Delsarte–Yudin bounds for 92 axes on ℝP³ with the long-range repulsion −√r

N = 92 undirected axes in ℝ⁴ act as classical particles. Two at an angle θ have the distance r = sin θ. (As unit quaternions they are orientations of a rigid body, and θ is half the rotation angle.) The energy E sums −√r over all 4186 pairs, and E₀ is its minimum.

Bounds are rounded outwards (lower ones down, upper ones up). Gaps come from the printed bounds, and shares of the gap are rounded so that they add up.

With t = cos²θ, a pair has f(t) = −(1 − t)^(1/4). The zonal polynomials of ℝP³ are P₁ = (4t − 1)/3, P₂ = (16t² − 12t + 1)/5, P₃ = (64t³ − 80t² + 24t − 1)/7, P₄ = (256t⁴ − 448t³ + 240t² − 40t + 1)/9, P₅ = (1024t⁵ − 2304t⁴ + 1792t³ − 560t² + 60t − 1)/11, P₆ = (4096t⁶ − 11264t⁵ + 11520t⁴ − 5376t³ + 1120t² − 84t + 1)/13, … By the addition theorem, each structure factor S_k = 1 + (1/46) Σ_pairs P_k(t) is a sum of squares. For h = Σ c_k P_k,
E = 4232 c₀ − 46 h(1) + Σ_pairs (f − h) + 46 Σ_(k≥1) c_k S_k,
so E₀ ≥ 4232 c₀ − 46 h(1) if h ≤ f and c₁, c₂, … ≥ 0.

Where should h touch f? The uniform moments are ⟨t^j⟩ = 1/4, 1/8, 5/64, 7/128, 21/512, 33/1024, 429/16384, … If S₁ to S_m vanished, a particle's 91 partners would have Σ t^j = 92⟨t^j⟩ − 1 = 22, 21/2, 99/16, 129/32, 355/128, 503/256, 5771/4096, … up to j = m. Rule m, the Gauss or Radau quadrature for these sums, puts w partners at each root t of a polynomial. As f's derivatives are nonnegative, its Hermite interpolant there is an h ≤ f. Each has c_k ≥ 0, and proves E₀ ≥ 46 Σ w f. The last column is the rule's own 1 + Σ w P_(m+1)(t), which no real configuration can make negative. All entries are calculated from the unrounded t and w.
m | polynomial | t (w) | f(t) | lower bound | S_(m+1)
1 | 91t − 22 | 0.242 (91) | −0.9332 | −3906.2 | −17
2 | t(44t − 21) | 0 (44.9), 0.477 (46.1) | −1.000, −0.8503 | −3868.6 | −11
3 | 328t² − 231t + 18 | 0.089 (64.6), 0.615 (26.4) | −0.9769, −0.7877 | −3859.56 | −7.1
4 | t(96t² − 88t + 15) | 0 (29.13), 0.226 (44.63), 0.690 (17.24) | −1.000, −0.9379, −0.7460 | −3857.026 | −4.2
5 | 912t³ − 1000t² + 258t − 9 | 0.041 (45.9), 0.330 (31.89), 0.725 (13.21) | −0.9895, −0.9047, −0.7241 | −3856.391 | −0.99
6 | t(144t³ − 168t² + 50t − 3) | 0 (15.33), 0.080 (34.99), 0.356 (28.1), 0.730 (12.58) | −1.000, −0.9794, −0.8957, −0.7207 | −3856.3371 | 4.8
At m = 7, 512t⁴ + 112t³ − 600t² + 190t − 7 has a root outside (0, 1). Rule 6 has S₈ = 2.2, S₉ = −3.8, S₁₀ = 3.5, S₁₁ = −0.35, S₁₂ = 2.0.

For an explicit h of degree 5, round the nodes to 0.04, 0.04, 0.33, 0.33, 0.73, 0.73 (doubled where h is tangent). Calculated unrounded and shown to 6 decimals, f's divided differences are
order 0: −0.989846, −0.989846, −0.904729, −0.904729, −0.720843, −0.720843
order 1: 0.257773, 0.293507, 0.337586, 0.459715, 0.667448
order 2: 0.123222, 0.151995, 0.305323, 0.519332
order 3: 0.099218, 0.222214, 0.535021
order 4: 0.178255, 0.453343
order 5: 0.398678
h = −0.989846 + 0.257773(t − 0.04) + 0.123222(t − 0.04)² + 0.099218(t − 0.04)²(t − 0.33) + 0.178255(t − 0.04)²(t − 0.33)² + 0.398678(t − 0.04)²(t − 0.33)²(t − 0.73)
= −1.000032 + 0.251864t + 0.060231t² + 0.24778t³ − 0.407802t⁴ + 0.398678t⁵
= −0.916129 + 0.29862 P₁ + 0.102314 P₂ + 0.044432 P₃ + 0.017199 P₄ + 0.004283 P₅.
Here f − h = (t − 0.04)²(t − 0.33)²(t − 0.73)² f⁽⁶⁾(ξ)/720 ≥ 0, h(1) = −0.449281 and E₀ ≥ −3856.40.

Rule 6 violates S₉ ≥ 0. Linear programs go further, with h ≤ f proved in interval arithmetic.
degree | k > 6 held at S_k ≈ 0 | nearest shells t (w) with w ≥ 0.01, uncertified | lower bound | next S_k ≤ −0.002 (k ≤ 22) | seconds
9 | 9 | 0.151 (17.74), 0.37 (25.01), 0.731 (12.42) | −3856.3305 | S₁₀ = −1.5 | 0.07
10 | 9, 10 | 0.231 (15.09), 0.388 (20.04), 0.732 (12.31) | −3856.3272 | S₁₃ = −0.94 | 0.08
13 | 9, 10, 13 | 0.24 (15.11), 0.39 (19.33), 0.732 (12.3) | −3856.3270 | S₁₆ = −0.89 | 0.09
16 | 9, 10, 13, 16 | 0.243 (14.99), 0.391 (19.1), 0.732 (12.3) | −3856.3270 | – | 0.1

The best of 454 numerical descents has, numerically, 48 kinds of site, with t from 0 to 0.793. Its verified energy gives −3856.3270 ≤ E₀ ≤ −3856.2554. Random positions average −3831.49, so the correlation energy (the amount that the upper bound saves) is 24.77. Relative to the correlation energy, the gap is 202% at degree 1, 50% at 2, 13% at 3, 3.1% at 4, 0.55% at 5, 0.33% at 6, 0.30% at 9, 0.29% at 10, 0.29% at 13 and 0.29% at 16.

Of the remaining gap of 0.0716, Σ (f − h) supplies 25.4% (all shares are uncertified, and from unrounded values). Here the trial's pairs are assigned to the relaxed optimum's nearest shell in t:
r | partners, relaxed | partners, trial | share of gap
0.518 | 12.3 | 12.37 | 22.7%
0.781 | 19.1 | 18.67 | 2.6%
0.870 | 15.0 | 15.24 | 0.1%
0.965 | 17.2 | 17.65 | under 0.1%
0.983 | 20.8 | 16.15 | under 0.1%
1.000 | 6.59 | 10.91 | under 0.1%
The S_k supply 74.6%, with 3.6% from those that the next table leaves out. Forbidding P_k at degree 16 adds the last column to the relative gap. A 0 means zero within the solvers' tolerance.
k | c_k | relaxed S_k | trial S_k | share of gap | loss
1 | 0.300 | 0 | 7.2×10⁻⁷ | under 0.1% | 1100%
2 | 0.105 | 0 | 0.00015 | 1.0% | 167%
4 | 0.0208 | 0 | 0.0032 | 4.3% | 12%
5 | 0.00728 | 0 | 0.022 | 10.4% | 2.5%
6 | 0.00154 | 0 | 0.55 | 54.2% | 0.0059%
7 | 0 | 5.3 | 4.1 | 0% | 0
8 | 0 | 0.045 | 0.52 | 0% | 0
9 | 0.000118 | 0 | 0.15 | 1.1% | 0.034%

No slack term can exceed the gap, so a ground state has every r ≥ 0.16 (by interval bounds on the last f − h; the trial's least is 0.455) and S₁ ≤ 0.0716/(46c₁) ≤ 0.0052.